Two bosons in a double well, in one dimension

Two bosons (ħ = m = 1) move in the continuum on the whole line, in the potential v(x) = −3.5/cosh²((x + 1.25)/0.75) − 4/cosh²((x − 1.25)/0.75). They have the Rydberg-dressed repulsion w(r) = 1/[1 + (r/2)⁶]. E is the lowest level, and E′ the second level.

Bounds, including those on v and orbital energies, are rounded outwards (lower ones down, upper ones up). Tabulated gaps come from the printed numbers.

Cutting the line at ±7 with Neumann conditions can only lower E, and v ≥ −0.001 outside. With one or two particles out there, their repulsion dropped and the rest bounded as below, the energy is at least −2.563 − 0.001 = −2.564 or −2 × 0.001 = −0.002. So a lower bound for |x| < 7 holds on the whole line, up to −2.564.

Inside the cuts, orbitals 1 to 4 have energies of at least −2.563, −2.159, −0.580, −0.082. Dropping w gives E ≥ −2 × 2.563 = −5.126.

A preliminary trial state gives E ≤ −4.45. Bazley's inequality w ≥ P[P(w + c)⁻¹P]⁻¹P − c holds for any projection P and shift c > 0. If P keeps the orbital products with energy under the cutoff −4.45 + c, all others stay at or above −4.45, and a finite matrix gives the bound. For the orbitals (1,1) alone, ⟨w⟩ ≈ 0.940 would become 1/0.4129 − 1.5 ≈ 0.922 at c = 1.5. The cutoff −2.95 keeps (1,1), (1,2), (1,3) and (2,2), where 1/(w + 1.5) ≈ [[0.413, −0.035, 0.010, −0.013], [−0.035, 0.533, −0.049, 0.046], [0.010, −0.049, 0.462, −0.017], [−0.013, 0.046, −0.017, 0.421]]. From unrounded entries and orbital energies, H becomes [[−4.187, 0.152, −0.033, 0.056], [0.152, −4.301, 0.193, −0.197], [−0.033, 0.193, −2.453, 0.064], [0.056, −0.197, 0.064, −3.417]], which gives −4.462. The best trial state's main configurations in the first eight orbitals have these uncertified weights.
orbitals | energy | in that matrix's lowest state | in the best trial state
(1,2) | −2.563 − 2.159 = −4.722 | 0.6929 | 0.6858
(1,1) | −2 × 2.563 = −5.126 | 0.2619 | 0.2648
(2,2) | −2 × 2.159 = −4.318 | 0.0362 | 0.0354
(1,3) | −2.563 − 0.580 = −3.143 | 0.0090 | 0.0087
(2,3) | −2.159 − 0.580 = −2.739 | left out | 0.0029
(1,4) | −2.563 − 0.082 = −2.645 | left out | 0.0008
(2,4) | −2.159 − 0.082 = −2.241 | left out | 0.0005
all others | – | under 0.0005 | 0.0011

Rayleigh–Ritz with walls at ±7 gives upper bounds, and gaps are relative to w's effect, 0.670.
c | cutoff | Neumann states | lower | upper | gap | time
1.5 | −2.95 | 4 | −4.462 | −4.441 | 3.1% | 60 ms
3 | −1.45 | 16 | −4.4566 | −4.4536 | 0.45% | 60 ms
5 | 0.55 | 41 | −4.45571 | −4.45487 | 0.13% | 80 ms
10 | 5.55 | 125 | −4.455551 | −4.455491 | 0.0090% | 90 ms
30 | 25.55 | 453 | −4.4555364 | −4.4555339 | 0.00037% | 0.45 s
So −4.4555364 ≤ E ≤ −4.4555339. Even without w, the enclosures of the orbital energies would leave a gap of 1.5×10⁻⁶. Removing one particle leaves one particle in [−2.56208, −2.56207], costing 1.8934539 to 1.8934664.

The same method encloses the other states.
state | bound without w (inside the cuts) | main orbitals and weight | lower | upper | minus E
second level | −4.722 | (1,1), 73% | −4.089365 | −4.089345 | [0.3661689, 0.3661914]
third level | −4.318 | (2,2), 95% | −3.375678 | −3.375662 | [1.0798559, 1.0798744]

Other repulsions give:
w | E | E′ − E
0.1/[1 + (r/2)⁶] | [−5.03083, −5.03082] | [0.35385, 0.35388]
0.25/[1 + (r/2)⁶] | [−4.89475, −4.89474] | [0.28260, 0.28262]
0.5/[1 + (r/2)⁶] | [−4.69225, −4.69224] | [0.20488, 0.20490]
1.5/[1 + (r/2)⁶] | [−4.31141, −4.31140] | [0.69300, 0.69302]